Periodic minorants for the fluxonium potential φ² + 4 cos φ

A Josephson junction shunted by an inductor, at half a flux quantum, has H = 4n² + V in units of its charging energy, with V = φ² + 4 cos φ. Here n = −i d/dφ, and φ runs over the whole line. Bound the two lowest levels, E₀ and E₁.

Bounds, including those on π² and E₁ − E₀, are rounded outwards (lower ones down, upper ones up). Gaps come from the printed numbers.

Replacing the cosine by −4 leaves an oscillator of frequency 4, so E₀ ≥ −2.00 and E₁ ≥ 2.00. To do better, take a whole number M, put z = cos(φ/M), and keep the first J of the positive terms in φ² = M²[2(1 − z) + (1/3)(1 − z)² + (4/45)(1 − z)³ + …], for |φ| ≤ πM. Neumann cuts at ±πM only lower the levels, so in each parity the lesser of the inner level and the least V outside is a lower bound. With M = 2, V > 35.2 outside, as π² > 9.8, and J = 1 gives V ≥ 8z² − 8z + 4 inside. The inner problem's lowest even and odd states ψ have the sign of a factor G, so μₜ = ∫zᵗGψ dφ are moments of a positive measure (Handy and Bessis). Write (H − E)Gh(z) = GR, with primes for d/dz. Then ∫GRψ dφ = 0 is their recursion.
For E₀, with G = 1 and μ₀ = 1:
  R = (z² − 1)h″ + zh′ + (8z² − 8z + 4 − E)h
  8μₜ₊₂ − 8μₜ₊₁ + [(t² + 4) − E]μₜ − t(t − 1)μₜ₋₂ = 0
  μ₂ = −0.5 + 0.125E + μ₁
  μ₃ = −0.5 + 0.125E + 0.375μ₁ + 0.125Eμ₁
  μ₄ = (16 − 4E + E² − 40μ₁ + 16Eμ₁)/64
At E = 3.36,
  h = −z⁴ − 100z³ + 180z + 126
  h′ = −4z³ − 300z² + 180
  h″ = −12z² − 600z
  R = −8z⁶ − 792z⁵ + 783.36z⁴ + 476z³ − 420z² − 112.8z + 80.64
R is positive for −1 < z < 1, with minimum 2.2 at z ≈ 0.535. As h > 0 too, the local energy E + R/h exceeds E, and E₀ > 3.36 (Barta).
For E₁, with G = sin(φ/4) and μ₀ = 1:
  R = (z² − 1)h″ + (2z + 1)h′ + (8z² − 8z + 4.25 − E)h
  8μₜ₊₂ − 8μₜ₊₁ + [0.25(4t² + 4t + 17) − E]μₜ + tμₜ₋₁ − t(t − 1)μₜ₋₂ = 0
  μ₂ = (−17 + 4E + 32μ₁)/32
  μ₃ = (−21 + 4E + 7μ₁ + 4Eμ₁)/32
  μ₄ = (281 − 104E + 16E² − 1344μ₁ + 256Eμ₁)/1024
At E = 4.6,
  h = −z⁴ − 2z³ + 2.3z² + 6.7z + 3.66
  h′ = −4z³ − 6z² + 4.6z + 6.7
  h″ = −12z² − 12z + 4.6
  R = −8z⁶ − 8z⁵ + 14.75z⁴ + 7.9z³ − 5.325z² − 1.625z + 0.819
R is positive for −1 < z < 1, with minimum 0.085 at z ≈ 0.392. Also h > 0, so E₁ > 4.6.

The table has the best bounds found for other M and J too, each with an exactly checked h. Diagonalization guides the choice of M, E and the highest moment, and the times leave out the lower orders run first. The gap is from E₀'s lower bound to its best upper bound, which is given below, relative to E₁ − E₀ ≈ 1.59.

M | J | highest moment in either parity | E₀ ≥ | E₁ ≥ | gap | seconds
2 | 1 | 12 | 3.52 | 4.72 | 0.19 | 0.2
2 | 2 | 12 | 3.768 | 5.26 | 0.037 | 0.2
3 | 1 | 16 | 3.70 | 5.12 | 0.080 | 0.3
3 | 3 | 16 | 3.8245 | 5.4104 | 0.0012 | 0.3
4 | 4 | 24 | 3.826372 | 5.41576 | 2.6×10⁻⁵ | 0.6
5 | 8 | 32 | 3.826413606 | 5.415896455 | 2.6×10⁻⁸ | 2

For M = 3 and J = 3 the potential is 15.2z³ + 5.4z² − 38.4z + 21.8. Moments up to z⁴, z⁸, z¹² and z¹⁶ give E₀ ≥ 2.5, 3.746, 3.8228 and 3.8245.

From above, a Gaussian of variance v, and φ times it, have the energies
  1/v + v + 4 exp(−0.5v)
  3/v + 3v + 4(1 − v) exp(−0.5v)

oscillator states of each parity | v | E₀ ≤ | E₁ ≤
1 | 2 | 3.98 | 6.03
4 | 0.7 | 3.826425 | 5.415912
12 | 0.7 | 3.826413647 | 5.415896533
45 | 0.4 | 3.826413647 | 5.415896533

So the best bounds put the transition energy E₁ − E₀ in [1.589482808, 1.589482927].